Dicke model of 20 + 2 + 1 qubits with a direct dipole coupling

Qubits with Pauli matrices X, Y, Z form groups of N = 20, 2 and 1, and Σₛ sums over group s. They couple to an untruncated mode through q = a + a† and yₛ = ΣₛXᵢ/√Nₛ. In units of a's quantum,
H = a†a + 0.5Σ₁Zᵢ + 0.75Σ₂Zᵢ + 2Σ₃Zᵢ + 0.25qy₁ + 0.6qy₂ + 0.3qy₃ − 0.1y₂y₃.
Enclose the ground energy E over all spin sectors, and ⟨q²⟩.

Bounds are rounded outwards (lower ones down, upper ones up), and product states' energies are rounded up. Gaps come from the printed numbers.

With |A|² = A†A, a†a = |a − a†|²/4 + q²/4 − 1/2, so the commuting coordinates x = (q, y₁, y₂, y₃) have the potential xᵀKx/4, with K = [1, 0.5, 1.2, 0.6; 0.5, 0, 0, 0; 1.2, 0, 0, −0.2; 0.6, 0, −0.2, 0]. The qubits' splittings are Δ = 1, 1.5, 4. If each group were an oscillator (Holstein–Primakoff), the squared frequencies would be the eigenvalues of diag(1, 1, 1.5, 4)(K + diag(0, 1, 1.5, 4)), so z⁴ − 20.25z³ + 69.41z² − 42.0795z − 12.708 = 0 and z ≈ −0.218, 1.11, 3.25, 16.1. A negative root means that ⟨X⟩ = 0 is unstable at large N, so there is no estimate. A product state with ⟨X⟩ = 0.212, 0.748, 0.325, and each mode in its best Gaussian state, gives E ≤ −13.633. Ritz's method on 546 permutation-symmetric states about ⟨X⟩ = 0 gives E ≤ −13.848, a gain of C ≈ 0.215.

From below, subtract |A|²/4 for one operator A on each mode and each qubit, as if the ground state were a Gaussian in x.
For a: A = (a − a†) + 0.71q + 0.34y₁ + 0.74y₂ + 0.14y₃. Its commutator leaves (0.71 − 1)/2 = −0.145.
For a qubit of group 1: A = −icY + 1.02(X − y₁/√20) + (0.33q + 0.95y₁ − 0.13y₂ − 0.01y₃)/√20. Its own X has the weight 1.02 + (0.95 − 1.02)/20 = 1.0165, so c = 1/1.0165 ≈ 0.983768 makes the commutator supply 0.5Z. In the sum over the group, Σ(X − y/√N)² = N − y² and its cross terms cancel, so the group costs 20(c² + 1.02²)/4 ≤ 10.041.
For a qubit of group 2: A = −icY + 1.55(X − y₂/√2) + (0.56q − 0.1y₁ + 1.34y₂ − 0.05y₃)/√2. Its own X has the weight 1.55 + (1.34 − 1.55)/2 = 1.445, so c = 1.5/1.445 ≈ 1.0381, and the cost is 2(c² + 1.55²)/4 ≤ 1.741.
For the single qubit: A = −icY + 0.26q − 0.02y₁ − 0.12y₂ + 2.06y₃, with c = 4/2.06. Adding 2.07²(y₃² − 1)/4 = 0 makes its cost (c² + 2.07²)/4 ≤ 2.014.
Let W's rows be the linear forms in x that end each A. What is left of K is
K + diag(0, 1.02², 1.55², 2.07²) − WᵀW = [0.0058, 0.0063, −0.0017, −0.0037; 0.0063, 0.0119, 0.0035, −0.0019; −0.0017, 0.0035, 0.028, 0.0093; −0.0037, −0.0019, 0.0093, 0.0191].
That is positive semidefinite, with the nonzero pivots 0.0058, 0.0051, 0.022, 0.014, so E ≥ −0.145 − 10.041 − 1.741 − 2.014 = −13.941.

With more digits, and with parts of W left out:
restriction | lower bound | gap/C | time
no x in the mode's A (adiabatic) | −14.135 | 1.3 | 10 ms
W diagonal | −15.693 | 8.6 | 10 ms
no q in the qubits' A | −14.214 | 1.7 | 10 ms
no y in the mode's A | −14.076 | 1.1 | 10 ms
no restriction | −13.912 | 0.30 | 10 ms

Re-optimized squares give H + 0.05q² ≥ −13.744 and H − 0.05q² ≥ −14.259. Subtracting E ≤ −13.848 and dividing shows 2.08 ≤ ⟨q²⟩ ≤ 8.22 in the ground state, where a's vacuum has 1.

With one thing changed, and C taken afresh in each row:
change | product state's ⟨X⟩ | its energy | oscillator estimate | E | gap/C
mode–qubit couplings × 0.25 | 0, 0, 0 | −13.500000 | −13.514722 | [−13.514649, −13.514616] | 0.0023
× 0.5 | 0, 0, 0 | −13.50000 | −13.55847 | [−13.55725, −13.55666] | 0.010
× 0.75 | 0, 0, 0 | −13.5000 | −13.6639 | [−13.6499, −13.6441] | 0.040
× 1.5 | 0.676, 0.978, 0.793 | −16.492 | unstable | [−16.708, −16.544] | 3.2
× 2 | 0.884, 0.995, 0.934 | −23.526 | unstable | [−23.682, −23.550] | 5.5
each N × 4 | 0.212, 0.748, 0.325 | −54.533 | unstable | [−54.831, −54.670] | 1.2
each N × 20 | 0.212, 0.748, 0.325 | −272.668 | unstable | [−272.971, −272.793] | 1.4